Bounds on LiHe₂H⁶⁺ (line with spacings R, 2R and R, R = 1.25 bohr) carried over from other molecules

Two electrons move in the continuum around fixed nuclei: He(1), Li, He(2) and H lie on a line in that order, with spacings R, 2R and R, where R = 1.25. In atomic units Ĥ = h₁ + h₂ + 1/r₁₂, with h = −∇²/2 − 2/r_He(1) − 3/r_Li − 2/r_He(2) − 1/r_H. Energies omit the nuclear repulsion, 2/1.25 + 6/1.25 + 6/2.5 + 3/3.75 + 4/3.75 + 2/5 ≈ 11.067. The point group is C∞v, of whose rotations about the z axis only multiples of 45° are used to sort the states. How well do certified results for other charges and sizes bound the energy E of its lowest singlet and triplet, with no new integral?

Bounds are rounded outwards (lower ones down, upper ones up), with L/κ and its weighted sum rounded down and the cost of missing charge up. Percentages come from the printed numbers.

Let another molecule have the certified lower bound L, and fit on some of these centres when enlarged κ times. Scaling gives κT − ΣZ/r + 1/r₁₂ ≥ L/κ with its charges Z, where T is the kinetic energy. From a library of solved molecules of comparable charge and size, a linear program picks some, with weights w that use no more repulsion than Ĥ has (Σw ≤ 1), and leave a share t = 1 − Σwκ ≥ 0 of T. If charges totalling z are missing once w is rounded down, they and tT are bounded like a hydrogenic atom, which costs z²/t for singlets and 5z²/(8t) for triplets. Then E is at least Σ wL/κ less that cost. Each row names a molecule, its charges and the centres that it is put on, and κ is the first two centres' distance here over that in the molecule (rounded up if irrational).

singlets of diatomics | L | κ | Z at He(1) | Z at Li | Z at He(2) | Z at H | L/κ | w
Li₂⁴⁺ (3, 3) on He(1), Li | −11.539 | 1.25/2 = 0.625 | 3 | 3 | 0 | 0 | −18.463 | 0.14
Li₂⁴⁺ (3, 3) on He(2), H | −11.539 | 1.25/2 = 0.625 | 0 | 0 | 3 | 3 | −18.463 | 5/24
Be₂⁶⁺ (4, 4) on He(1), Li | −20.757 | 1.25/1.5 = 5/6 | 4 | 4 | 0 | 0 | −24.909 | 0.3
B₂⁸⁺ (5, 5) on He(1), He(2) | −29.508 | 3.75/2 = 1.875 | 5 | 0 | 5 | 0 | −15.738 | 0.075
B₂⁸⁺ (5, 5) on Li, He(2) | −29.508 | 2.5/2 = 1.25 | 0 | 5 | 5 | 0 | −23.607 | 0.2
B₂⁸⁺ (5, 5) on Li, H | −29.508 | 3.75/2 = 1.875 | 0 | 5 | 0 | 5 | −15.738 | 0.075
weighted sum |  | 959/960 | 1.995 | 2.995 | 2 | 1 | −20.9861 | 599/600

With z = 0.005 + 0.005 and t = 1/960, E ≥ −20.9861 − 0.0960 = −21.0821.

singlets of up to three centres | L | κ | Z at He(1) | Z at Li | Z at He(2) | Z at H | L/κ | w
Li₂He⁶⁺ (3, 2, 3) on He(1), Li, He(2) | −13.951 | 1.25/1 = 1.25 | 3 | 2 | 3 | 0 | −11.161 | 0.25
Li₂He⁶⁺ (3, 2, 3) on H, He(2), Li | −13.951 | 1.25/1 = 1.25 | 0 | 3 | 2 | 3 | −11.161 | 0.25
Be₂⁶⁺ (4, 4) on Li, He(2) | −18.805 | 2.5/2.5 = 1 | 0 | 4 | 4 | 0 | −18.805 | 0.125
C₂¹⁰⁺ (6, 6) on He(1), Li | −44.857 | 1.25/1.25 = 1 | 6 | 6 | 0 | 0 | −44.857 | 5/24
C₂¹⁰⁺ (6, 6) on He(2), H | −44.857 | 1.25/1.25 = 1 | 0 | 0 | 6 | 6 | −44.857 | 1/24
weighted sum |  | 1 | 2 | 3 | 2 | 1 | −19.1454 | 0.875

No charge is missing, so E ≥ −19.1454.

singlets of up to four centres | L | κ | Z at He(1) | Z at Li | Z at He(2) | Z at H | L/κ | w
LiH₃⁴⁺ (1, 3, 1, 1) on He(1), Li, He(2), H | −9.736 | 1.25/1.5 = 5/6 | 1 | 3 | 1 | 1 | −11.684 | 1/7
Li₃H⁸⁺ (3, 3, 3, 1) on He(1), Li, He(2), H | −18.028 | 1.25/1 = 1.25 | 3 | 3 | 3 | 1 | −14.423 | 2/21
Li₃He⁹⁺ (3, 3, 3, 2) on He(1), Li, He(2), H | −18.721 | 1.25/1 = 1.25 | 3 | 3 | 3 | 2 | −14.977 | 8/21
BeLi⁵⁺ (4, 3) on Li, He(1) | −18.705 | 1.25/1.25 = 1 | 3 | 4 | 0 | 0 | −18.705 | 1/7
BeLi⁵⁺ (4, 3) on Li, He(2) | −16.063 | 2.5/2.5 = 1 | 0 | 4 | 3 | 0 | −16.063 | 1/7
weighted sum |  | 1 | 2 | 3 | 2 | 1 | −13.7152 | 19/21

No charge is missing, so E ≥ −13.7152. From above, the library's best singlet trial function for this shape, that of LiHeH₂⁵⁺ (2, 3, 1, 1) on He(1), Li, He(2), H, with κ = 1, has T ≤ 7.044, 1/r₁₂ ≤ 1.464 and Σ1/r ≥ 1.981 at He(1), 5.094 at Li, 0.757 at He(2) and 0.513 at H, so E ≤ 7.044 + (1.464 − 2·1.981 − 3·5.094 − 2·0.757 − 0.513) ≤ −12.763.

triplets of diatomics | L | κ | Z at He(1) | Z at Li | Z at He(2) | Z at H | L/κ | w
Li₂⁴⁺ (3, 3) on He(1), Li | −11.508 | 1.25/2 = 0.625 | 3 | 3 | 0 | 0 | −18.413 | 0.25
Li₂⁴⁺ (3, 3) on He(2), H | −11.508 | 1.25/2 = 0.625 | 0 | 0 | 3 | 3 | −18.413 | 0.25
B₂⁸⁺ (5, 5) on He(1), Li | −34.001 | 1.25/1 = 1.25 | 5 | 5 | 0 | 0 | −27.201 | 0.2
B₂⁸⁺ (5, 5) on He(1), He(2) | −29.508 | 3.75/2 = 1.875 | 5 | 0 | 5 | 0 | −15.738 | 0.05
B₂⁸⁺ (5, 5) on Li, He(2) | −29.508 | 2.5/2 = 1.25 | 0 | 5 | 5 | 0 | −23.607 | 0.2
B₂⁸⁺ (5, 5) on Li, H | −29.508 | 3.75/2 = 1.875 | 0 | 5 | 0 | 5 | −15.738 | 0.05
weighted sum |  | 1 | 2 | 3 | 2 | 1 | −20.9419 | 1

No charge is missing, so E ≥ −20.9419.

triplets of up to three centres | L | κ | Z at He(1) | Z at Li | Z at He(2) | Z at H | L/κ | w
Li₂He⁶⁺ (3, 2, 3) on He(1), Li, He(2) | −13.885 | 1.25/1 = 1.25 | 3 | 2 | 3 | 0 | −11.108 | 0.187
Li₂He⁶⁺ (3, 2, 3) on H, He(2), Li | −13.885 | 1.25/1 = 1.25 | 0 | 3 | 2 | 3 | −11.108 | 0.262
BeLi⁵⁺ (4, 3) on He(1), Li | −15.518 | 1.25/2 = 0.625 | 4 | 3 | 0 | 0 | −24.829 | 0.3
Be₂⁶⁺ (4, 4) on Li, He(2) | −18.805 | 2.5/2.5 = 1 | 0 | 4 | 4 | 0 | −18.805 | 0.175
C₂¹⁰⁺ (6, 6) on He(1), Li | −44.837 | 1.25/1.25 = 1 | 6 | 6 | 0 | 0 | −44.837 | 0.039
C₂¹⁰⁺ (6, 6) on He(2), H | −44.837 | 1.25/1.25 = 1 | 0 | 0 | 6 | 6 | −44.837 | 0.035
weighted sum |  | 0.99775 | 1.995 | 2.994 | 1.995 | 0.996 | −19.0451 | 0.998

With z = 0.005 + 0.006 + 0.005 + 0.004 and t = 0.00225, E ≥ −19.0451 − 0.1112 = −19.1563.

triplets of up to four centres | L | κ | Z at He(1) | Z at Li | Z at He(2) | Z at H | L/κ | w
LiH₃⁴⁺ (1, 3, 1, 1) on He(1), Li, He(2), H | −7.776 | 1.25/1.5 = 5/6 | 1 | 3 | 1 | 1 | −9.332 | 1/6
BH₃⁶⁺ (1, 5, 1, 1) on He(1), Li, He(2), H | −17.891 | 1.25/1.25 = 1 | 1 | 5 | 1 | 1 | −17.891 | 1/6
Li₃H⁸⁺ (3, 3, 3, 1) on He(1), Li, He(2), H | −17.336 | 1.25/1 = 1.25 | 3 | 3 | 3 | 1 | −13.869 | 4/9
Li₃He⁹⁺ (3, 3, 3, 2) on He(1), Li, He(2), H | −18.692 | 1.25/1 = 1.25 | 3 | 3 | 3 | 2 | −14.954 | 1/9
weighted sum |  | 1 | 2 | 3 | 2 | 1 | −12.3628 | 8/9

No charge is missing, so E ≥ −12.3628. From above, the library's best triplet trial function for this shape, that of LiHeH₂⁵⁺ (1, 3, 2, 1) on He(1), Li, He(2), H, with κ = 1, has T ≤ 6.558, 1/r₁₂ ≤ 0.392 and Σ1/r ≥ 1.086 at He(1), 3.391 at Li, 2.409 at He(2) and 1.112 at H, so E ≤ 6.558 + (0.392 − 2·1.086 − 3·3.391 − 2·2.409 − 1.112) ≤ −11.325.

Solving this system directly shows the losses. In brackets is each bound's distance from the direct upper bound, relative to the ionization energy (the ion's ground energy, from a separate trial function, less this level's upper bound: −7.213 + 12.774 = 5.561 for ¹Σ⁺, −7.213 + 11.368 = 4.155 for ³Σ⁺):

spin | direct enclosure | direct, without electron repulsion | carried lower bounds | carried upper bound
singlet | [−12.7740556, −12.7740136] | −14.428 (30%) | −21.0821 (149%), −19.1454 (115%), −13.7152 (17%) | −12.763 (0.20%)
triplet | [−11.37215, −11.36897] | −12.042 (16%) | −20.9419 (230%), −19.1563 (187%), −12.3628 (24%) | −11.325 (1.1%)

The carried bounds alone put the triplet at least 0.4002 above the singlet.